A donor in an anisotropic sheet and a parabolic channel

The masses along x and y are 1 and 5. In effective atomic units H = ½p_x² + 0.1p_y² + 0.1y² − 1/r. Enclose E, the lowest level with even parity under x → −x and even parity under y → −y, in the 2D continuum.

Bounds are rounded outwards (lower ones down, upper ones up). Gaps and percentages come from the printed numbers.

Without the attraction the spectrum starts at E₀ = 0.1, the zero-point energy of the well.

Lowering every inverse mass to 0.2 and dropping the harmonic term leaves a Coulomb level with n = 1/2, so E ≥ −1/(2·0.2·0.5²) ≥ −10.000. From above, the trial function e^(−λr) with n, abs(m) = 1/2, 0 has ⟨H⟩ = 0.3λ² − 2λ + 0.075/λ², and λ = 3.3 gives E ≤ −3.326.

To prove E ≥ ε, show that H − ε has no negative eigenvalue. For a share t of the kinetic energy, write H − ε = [t(p² + λ²)/2 − 1/r] + W. The bracket is diagonal in the Sturmians, which are Coulomb functions with the common exponent λ and ⟨1/r⟩ = 1. Its entries are tλn − 1, with n = radial nodes + |m| + ½, so only the first few are negative. W is a sum of squares ‖Xψ‖². Projecting each Xψ on a few Sturmians can only lower it, and leaves a finite matrix (Bazley–Fox).

Take t = 0.2, λ = 7.2 and ε = −5.185, so that W = 0.4p_x² + 0.1y² + 0.001. Drop the last term, which is positive. Let c₁ to c₈ be ψ's coefficients on (n, abs(m)) = (1/2, 0), (3/2, 0), (5/2, 0), (5/2, 2), (7/2, 0), (7/2, 2), (9/2, 0), (9/2, 2). The bracket is nonnegative on all others, and on these it gives
  −0.28c₁² + 1.16c₂² + 2.6c₃² + 2.6c₄² + 4.04c₅² + 4.04c₆² + 5.48c₇² + 5.48c₈².
Projected on n ≤ 5/2, the term in p_x² adds
  0.6000(c₁ + (3/5)c₂ − c₃ − √3 c₄ − (3/5)c₅ − (√15/5)c₆)²
  + 0.8640(c₂ − c₅ − (√15/3)c₆)².
The term in y² adds
  1.005e-4(c₁ − 3.000c₂ + 3.000c₃ − 2.887c₄ − 1.000c₅ + 1.291c₆)²
  + 4.019e-4(c₂ − 3.000c₃ + 1.443c₄ + 3.000c₅ − 2.582c₆ − 1.000c₇ + 1.118c₈)².
The sum has the diagonal 0.320, 2.24, 3.20, 4.40, 5.12, 5.84, 5.48, 5.48. Eliminating c₈ down to c₁ gives the pivots 5.48, 5.48, 5.84, 4.79, 4.25, 2.94, 1.75, 0.011. With no negative pivots, E ≥ −5.185.

Now every square is projected on n ≤ N + 1 and abs(m) ≤ max abs(m) + 1. The upper bound is Rayleigh–Ritz's on n ≤ N, with its own λ, and both are checked in interval arithmetic.
N | max abs(m) | functions | λ | t | lower | upper | gap/binding | seconds, given λ
1/2 | 0 | 1 | 7 | 0.2 | −5.4 | −3.31 | 0.49 | 0.02
3/2 | 1 | 2 | 7 | 0.19 | −5.19 | −3.32 | 0.44 | 0.03
5/2 | 2 | 4 | 7 | 0.18 | −4.64 | −3.99 | 0.15 | 0.02
9/2 | 4 | 9 | 7 | 0.17 | −4.42 | −4.144 | 0.064 | 0.03
13/2 | 6 | 16 | 7 | 0.17 | −4.32 | −4.178 | 0.033 | 0.03
19/2 | 9 | 30 | 7 | 0.17 | −4.259 | −4.1886 | 0.016 | 0.02
27/2 | 13 | 56 | 7 | 0.17 | −4.230 | −4.1938 | 0.0084 | 0.03
39/2 | 17 | 108 | 7 | 0.17 | −4.213 | −4.1953 | 0.0041 | 0.04
55/2 | 21 | 198 | 7 | 0.17 | −4.2049 | −4.1959 | 0.0021 | 0.07
79/2 | 27 | 378 | 7 | 0.17 | −4.2005 | −4.1960 | 0.0010 | 0.2
109/2 | 35 | 684 | 7 | 0.17 | −4.1985 | −4.1961 | 5.6e-4 | 0.9
The binding energy obeys 4.2961 ≤ E₀ − E ≤ 4.2985, and relative gaps use its lower end. The earlier lower bounds fall short of the best upper one by 135% (heaviest mass) and 23% (the worked projection).

At N = 55/2 and ε = −4.2049, W = 0.415p_x² + 0.015|p_y − iy|² + 0.085y² + 0.0549. Without the term in p_x², the bound is −10.9; without |p_y − iy|², the bound is −4.49; without y², the bound is −4.207.

Keeping only the lowest angular momenta, at N = 55/2 and the same λ, with t searched afresh:
max abs(m) | its weight in ψ at N = 109/2 (uncertified) | lower | upper
0 | 0.9202 | −4.66 | −3.32
2 | 0.0739 | −4.252 | −4.08
4 | 0.0053 | −4.211 | −4.182
6 | 4.6e-4 | −4.2055 | −4.1943
8 | 4.5e-5 | −4.2050 | −4.1957

The best Ritz function's moments (uncertified), with the first trial's in brackets, are ⟨1/r⟩ ≈ 8.40 (6.60), ⟨x²⟩ ≈ 0.0797 (0.0689), ⟨y²⟩ ≈ 0.0203 (0.0689), ⟨p_x²⟩ ≈ 4.85 (5.45) and ⟨p_y²⟩ ≈ 17.8 (5.45).

Other levels, bounded the same way:
sector | level | lower | upper | level − E ≥ | ≤
odd in x, even in y | 1 | −0.2673 | −0.2672 | 3.9288 | 3.9313

Varying the coefficient of y²:
coefficient of y² | E₀ | binding at least | at most
0.016 | 0.04 | 4.2377 | 4.2429
0.064 | 0.08 | 4.2768 | 4.2820
0.1 | 0.1 | 4.2961 | 4.2985
0.256 | 0.16 | 4.3529 | 4.3581